The Lipkin–Meshkov–Glick model with 30 fermions: bounds from sums of squares

30 fermions occupy two 30-fold levels a distance 40 apart, in the multiplet of largest quasi-spin. They have the pair-scattering term −(S₊² + S₋²)/2. On the 31 states of S = 15, with [S_x, S_y] = iS_z,
H = −S_x² + S_y² + 40 S_z.
Bound the lowest eigenvalue E.

Bounds are rounded outwards (lower ones down, upper ones up). Gaps and percentages come from the printed numbers, unless stated otherwise.

A coherent state along the unit vector n has ⟨S_x²⟩ = 217.5 n_x² + 7.5, so ⟨H⟩ = −217.5 n_x² + 217.5 n_y² + 600 n_z. At n = (0, 0, −1), E ≤ −600.00. At the unrounded minimum the curvatures of ⟨H⟩/S are 11.00 and 69.00, so harmonic fluctuations would lower its −600.000 by (√69.00 − √11.00)²/4, to −606.225 (uncertified). With m the projection on the unrounded best n, the states m = 14 and 13 lie 40.0 and 80.0 above m = 15, and |⟨15|H|13⟩| ≈ 20.9. Mixing m ≥ 13 gives E ≤ −605.110, m ≥ 11 gives E ≤ −606.012, m ≥ 7 gives E ≤ −606.174 and m ≥ −1 gives E ≤ −606.176.

Berezin–Lieb. H is an integral over coherent-state projectors, which resolve the identity, of a function found by S_x → 16 n_x and S_x² → 16·16.5 n_x² − 8. So E is at least that function's minimum on the sphere. The function is −264 n_x² + 264 n_y² + 640 n_z. Adding 316.8 (n² − 1) and completing squares, E ≥ −316.8 − 320²/316.8 ≥ −640.04.

Real squares. Adding 1.3 times the Casimir S_x² + S_y² + S_z² = 240 gives H + 312 = 0.3 S_x² + 2.3 S_y² + 1.3 S_z² + 40 S_z. Completing each square, E ≥ −312 − 20²/1.3 ≥ −619.70. Equality would need the sharp values S_x = 0, S_y = 0 and S_z ≈ −15.4, against ΔS_x ΔS_y ≥ |⟨S_z⟩|/2 ≈ 7.7.

Complex squares are positive too, and bring in the commutators:
A = 0.32 S_x − 0.86 iS_y, A†A = 0.1024 S_x² + 0.7396 S_y² + 0.2752 S_z,
B = 1.32 S_z + 19.57, B†B = 1.7424 S_z² + 51.6648 S_z + 382.9849.
With 1.32 times the Casimir,
H + 316.8 = 0.32 S_x² + 2.32 S_y² + 1.32 S_z² + 40 S_z = A†A/0.32 + B†B/1.32 + r S_y² − 19.57²/1.32,
where r = 2.32 − 0.86²/0.32 ≈ 0.0088 > 0. So E ≥ −316.8 − 19.57²/1.32 ≥ −606.95.

Diagonalization gives E ≤ −606.17621, which is about 6.18 below the best coherent state's −600.000. Gaps are shares of that 6.18. The ground state's unrounded moments give ⟨A†A/0.32⟩ ≈ 0.13, ⟨B†B/1.32⟩ ≈ 0.60 and ⟨r S_y²⟩ ≈ 0.028. The harmonic estimate is too low by 0.79%. The best sums of squares of polynomials of degree d in the spin give these bounds, beside the (uncertified) moments of their dual solutions. Each row has its own certificate, which isn't printed, so d = 1 can beat the rounded squares above.
d | operators | E ≥ | gap | ⟨S_x²⟩ | ⟨S_y²⟩ | ⟨S_z²⟩ | ⟨S_z⟩ | time
1 | 4 | −606.90796 | 12% | 19.69 | 2.76 | 217.55 | −14.75 | 20 ms
2 | 9 | −606.17633 | 0.0019% | 17.36 | 3.16 | 219.48 | −14.80 | 60 ms
exact | – | −606.17622 | – | 17.36 | 3.16 | 219.48 | −14.80 | –

For other spins, with the linear terms multiplied by S/15, the energy, that scale and each method's gap are below. The row S = 15 uses the figures above, and the others unrounded ones.
S | E ≤ | scale | Berezin–Lieb | real squares | d = 1 | d = 2
7/2 | −33.81 | 1.15 | 719% | 280% | 49% | ≤0.01%
15/2 | −152.86 | 2.86 | 599% | 238% | 23% | ≤0.01%
15 | −606.17 | 6.18 | 548% | 219% | 12% | 0.0019%
30 | −2412.89 | 12.9 | 520% | 208% | 6.1% | ≤0.01%
60 | −9626.40 | 26.4 | 506% | 202% | 3.1% | ≤0.01%